Whole electrons as constraints: alane (AlH₃) as the Al–H1 bond stretches, (6e, 7o)

The model geometry is planar D3h, with these bond lengths in Å: each Al–H 1.59. From there Al–H1 is set to r = 1.59, 3.2, 4 and 5.1 Å, the pieces moving rigidly. At each point H is the Coulomb Hamiltonian of 6 electrons in the 7 active orbitals of a ¹A₁ CASSCF/cc-pVDZ solution, with 5 inner orbitals (3 a₁, 1 b₁, 1 b₂) kept full. This finite model is defined by its integrals in double precision, and its lower bounds say nothing about the continuum.

The active orbitals are rotated to diagonalize their Löwdin population on one side of the bond, A (Al, H2 and H3), assigned to A if that exceeds ½, and made natural within each side. At 5.1 Å, A has orbitals 1, 2, 3, 4, 5 and 6 of these (C2v labels):
1 (a₁): σ(Al–H2, Al–H3); H2/H3 1s 49%, Al 3s 45%
2 (b₂): σ(Al–H2, Al–H3); H2/H3 1s 62%, Al 3p 37%
3 (a₁): on Al; Al 3p 63%, Al 3s 29%
4 (a₁): σ*(Al–H2, Al–H3); H2/H3 1s 41%, Al 3p 29%
5 (b₂): σ*(Al–H2, Al–H3); Al 3p 56%, H2/H3 1s 36%
6 (b₁): Al 3pπ
7 (a₁): H1 1s

E(r) is H's lowest singlet eigenvalue, in millihartree (mEh) from −243.676 hartree, and the stretching energy is E(5.1 Å) − E(1.59 Å). Do the density-matrix lower bounds share out fractions of an electron, and what does it buy to forbid that?

Energy bounds are rounded outwards (lower ones down, upper ones up). The gaps and percentages that follow come from the printed numbers.

⟨H⟩ is linear in the one- and two-electron density matrices (the moments), so its minimum under conditions that every state obeys is a lower bound, here certified in interval arithmetic. The minimizing moments are called the optimum. With annihilators a, occupations n = a†a and their total N, ⟨B†B⟩ ≥ 0 for any linear combination B of monomials aa (D), a†a† (Q) or a†a (G). For aaa (T1) or a†aa (T2), the three-electron terms cancel in ⟨B†B + BB†⟩ ≥ 0. The moments are spin-invariant, and obey the sum rules ⟨X(N − 6)⟩ = ⟨XS_z⟩ = 0 for X = 1 or a†a.

A count K, meaning a sum of occupations with integer coefficients, has integer eigenvalues, so ⟨(K − j)(K − j − 1)⟩ ≥ 0 for every whole j. This cut is linear in the moments. It says that if ⟨K⟩ has the fractional part f, then K's variance is at least f(1 − f), where G only asks for 0.

Full CI gives a numerically exact trial state Ψ, and a stretching energy of 119.879 mEh. Each lower bound below is followed by its gap to the trial energy, as a share of that. N_A counts the active electrons on A, and is listed by its mean and variance (rounded and uncertified).
r | E ≤ | N_A in Ψ | E ≥ by DQG | its N_A | E ≥ by DQG+T1+T2 | its N_A
1.59 Å | 0.105 | 5.036, 0.397 | −3.30 (2.8%) | 5.038, 0.396 | 0.076 (0.024%) | 5.036, 0.397
3.2 Å | 102.565 | 4.944, 0.113 | 96.56 (5.0%) | 4.946, 0.111 | 102.469 (0.080%) | 4.944, 0.113
4 Å | 117.269 | 4.991, 0.022 | 111.01 (5.2%) | 4.991, 0.022 | 117.157 (0.093%) | 4.991, 0.022
5.1 Å | 119.984 | 4.999, 0.001 | 113.81 (5.2%) | 4.999, 0.002 | 119.872 (0.093%) | 4.999, 0.001
At 5.1 Å neither optimum clearly breaks the cut for N_A, but other counts can still be too sharp.

At 5.1 Å, Ψ has the leading weights |2210001⟩ 0.969, |1111101⟩ 0.0069, |2012001⟩ 0.0043, |1200021⟩ 0.0034 (digits are occupations), and the mean occupations 1.98, 1.97, 1.00, 0.03, 0.02, 0.01, 1.00. The DQG optimum has 1.97, 1.97, 0.98, 0.03, 0.02, 0.03, 1.00. A search over coefficients 0 and ±1 now adds, at first one at a time, cuts that are violated by over 0.001 (n with no arrow counts both spins). Each line describes the optimum under the cuts above it, only the first few are shown, and a sum marked ≈ was taken before rounding. From DQG, each line's cut is the best of up to six tried.

From DQG, where E ≥ 113.81:
K = n₆↑ + n₇↑ − n₆↓ has the mean 0.5003 and the variance 0.2459, below 0.5003×0.4997 = 0.2500 (in Ψ, 0.5003 and 0.2500). Imposing ⟨K(K − 1)⟩ ≥ 0 gives E ≥ 113.97, with 2.6% of the gap closed.
K = n₁↑ + n₃↑ − n₁↓ has the mean 0.4931 and the variance 0.2485, below 0.4931×0.5069 = 0.2500 (in Ψ, 0.4990 and 0.2630). Imposing ⟨K(K − 1)⟩ ≥ 0 gains next to nothing.

At 3.2 Å, the orbitals are 1 [σ(Al–H2, Al–H3), a₁], 2 [σ(Al–H2, Al–H3), b₂], 3 [on Al, a₁], 4 [σ*(Al–H2, Al–H3), a₁], 5 [σ*(Al–H2, Al–H3), b₂], 6 [Al 3pπ, b₁] and 7 [H1 1s, a₁], with the first 6 on A. Ψ has the leading weights |2210001⟩ 0.859, |2200002⟩ 0.083, |2220000⟩ 0.029, |1111101⟩ 0.0065, and the mean occupations 1.98, 1.97, 0.95, 0.03, 0.02, 0.01, 1.06. The DQG optimum has 1.97, 1.97, 0.94, 0.03, 0.02, 0.02, 1.05.

From DQG, where E ≥ 96.56:
K = n₆↑ + n₇↑ − n₆↓ has the mean 0.5268 and the variance 0.2445, below 0.5268×0.4732 = 0.2493 (in Ψ, 0.5278 and 0.2492). Imposing ⟨K(K − 1)⟩ ≥ 0 gives E ≥ 96.75, with 3.2% of the gap closed.
K = n₁↑ + n₂↑ + n₆↑ + n₇↑ − n₁↓ − n₂↓ − n₆↓ has the mean 0.5270 and the variance 0.2472, below 0.5270×0.4730 = 0.2493 (in Ψ, 0.5278 and 0.2500). Imposing ⟨K(K − 1)⟩ ≥ 0 gains next to nothing.

The lower bounds after up to 10 such cuts each, with the share of each gap that the cut for N_A alone closes, and that all of them close (– if the search found none violated by over 0.001 at the start, or there was no gap):
r | DQG and cuts | N_A alone | all cuts | DQG+T1+T2 and cuts | N_A alone | all cuts
1.59 Å | −3.30 (2.8%) | – | – | 0.076 (0.024%) | – | –
3.2 Å | 96.76 (4.8%) | – | 3.3% | 102.469 (0.080%) | – | –
4 Å | 111.24 (5.0%) | – | 3.7% | 117.157 (0.093%) | – | –
5.1 Å | 114.00 (5.0%) | – | 3.1% | 119.872 (0.093%) | – | –

At 5.1 Å, DQG with cuts (4.1 s, the whole search included) is still looser than DQG+T1+T2 without (1.7 s). In this orbital space the stretching energy is at least 113.81 − 0.105 = 113.705 mEh by DQG, and at least 119.872 − 0.105 = 119.767 by DQG+T1+T2.